Ground state of a quantum graph with one independent loop and six Dirichlet ends

The wires are AB, AC, BD, CE, DF, DG, EF, GH, AO, BO, CO, EO, FO, GO of length 1. On each, the Hamiltonian is −d²/dx². At an end marked O, ψ = 0. At the vertices A to H, ψ is continuous and its outgoing slopes add up to zero. Bound the lowest level λ₁.

Bounds are rounded outwards (lower ones down, upper ones up), and the tabulated energies are rounded up. Gaps come from the printed bounds.

The total length is 14, and cutting GH would isolate a part from O, so rearrangement onto an interval with one free end gives λ₁ ≥ π²/784 ≥ 0.0125.

The torsion function w solves −w″ = 1. Its vertex values, named after the vertices, obey Σ(own − neighbour's)/ℓ = Σℓ/2, summed over a vertex's wires, of lengths ℓ:

6A − 2B − 2C = 3
−2A + 6B − 2D = 3
−2A + 6C − 2E = 3
−2B + 6D − 2F − 2G = 3
−2C + 6E − 2F = 3
−2D − 2E + 6F = 3
−2D + 6G − 2H = 3
−2G + 2H = 1

So (A, B, C, D, E, F, G, H) = (207, 235, 200, 312, 207, 235, 280, 342)/124.

wire | ℓ | w, with x from the first end | maximum | ∫w | ∫w²
AB | 1 | 207/124 + 45x/62 − x²/2 | 1.933 at x = 45/62 | 1.866 | 3.486
AC | 1 | 207/124 + 55x/124 − x²/2 | 1.768 at x = 55/124 | 1.724 | 2.975
BD | 1 | 235/124 + 139x/124 − x²/2 | 78/31 at D | 2.289 | 5.273
CE | 1 | 50/31 + 69x/124 − x²/2 | 1.768 at x = 69/124 | 1.724 | 2.975
DF | 1 | 78/31 − 15x/124 − x²/2 | 78/31 at D | 2.289 | 5.273
DG | 1 | 78/31 + 15x/62 − x²/2 | 2.545 at x = 15/62 | 2.470 | 6.110
EF | 1 | 207/124 + 45x/62 − x²/2 | 1.933 at x = 45/62 | 1.866 | 3.486
GH | 1 | 70/31 + x − x²/2 | 2.758 at H | 2.591 | 6.738
AO | 1 | 207/124 − 145x/124 − x²/2 | 1.669 at A | 0.918 | 1.076
BO | 1 | 235/124 − 173x/124 − x²/2 | 1.895 at B | 1.031 | 1.363
CO | 1 | 50/31 − 69x/62 − x²/2 | 50/31 at C | 0.890 | 1.010
EO | 1 | 207/124 − 145x/124 − x²/2 | 1.669 at E | 0.918 | 1.076
FO | 1 | 235/124 − 173x/124 − x²/2 | 1.895 at F | 1.031 | 1.363
GO | 1 | 70/31 − 109x/62 − x²/2 | 70/31 at G | 1.212 | 1.896

For a positive function, the least value of −w″/w is a lower bound (Barta), so λ₁ ≥ 1/max w ≥ 0.3625. As a trial state, w gives λ₁ ≤ ∫w/∫w² ≈ 22.82/44.10, at most 0.5175.

A bound on λ₂ comes from the trace of the Green function. Between vertices it is the inverse R of the conductance matrix, and 496R has the lower triangle

A: 225
B: 91 233
C: 88 40 224
D: 48 112 32 288
E: 39 29 88 48 225
F: 29 47 40 112 91 233
G: 24 56 16 144 24 56 320
H: 24 56 16 144 24 56 320 816

Setting ψ = 0 at all vertices lowers no level, and reduces Σ1/λₙ by T = Σℓ(Rᵤᵤ + Rᵤᵥ + Rᵥᵥ)/3 = (549 + 537 + 633 + 537 + 633 + 752 + 549 + 1456 + 225 + 233 + 224 + 225 + 233 + 320)/1488 = 3553/744. It leaves the lowest levels π² and π². So 1/λ₁ ≤ T + 1/π², or λ₁ ≥ 0.2050, and 1/λ₂ ≤ T + 2/π² − 1/0.5175, or λ₂ ≥ 0.328. That fails to clear 0.5175.

Grounding one more vertex (ψ = 0 there) gives a lowest level of at most λ₂. The new torsion function peaks at 2.580 for A, 2.303 for B, 37/14 for C, 3/2 for D, 2.580 for E, 2.303 for F, 13/8 for G and 2.045 for H. With D grounded it has A = 5/4, B = 11/12, C = 4/3, E = 5/4, F = 11/12, G = 1, H = 3/2 and peaks at H, so Barta gives λ₂ ≥ 0.666.

With more digits, the energy of w is 22.8199/44.1021 ≈ 0.51743, and its variance is 14/44.1021 − 0.51743² ≈ 0.04971. Temple's bound is 0.51743 − 0.04971/(0.666 − 0.51743), so λ₁ ≥ 0.1828, no better than Barta's 0.3625. Each further step solves −v″ = w and replaces w by v. The table gives its energy and variance, and Temple's bound both with λ₂ ≥ 0.666 and with λ₂ ≥ 0.912, which an exact count of levels proves.

step | upper | variance | lower, with 0.666 | with 0.912 | smaller gap/upper | time so far
1 | 0.51744 | 0.0497 | 0.1828 | 0.3914 | 24% | <1 ms
2 | 0.50034 | 0.00255 | 0.4849 | 0.4941 | 1.2% | 3 ms
3 | 0.49624 | 0.00071 | 0.4920 | 0.4945 | 0.35% | 4 ms
4 | 0.4950463 | 0.000207 | 0.49383 | 0.49454 | 0.10% | 6 ms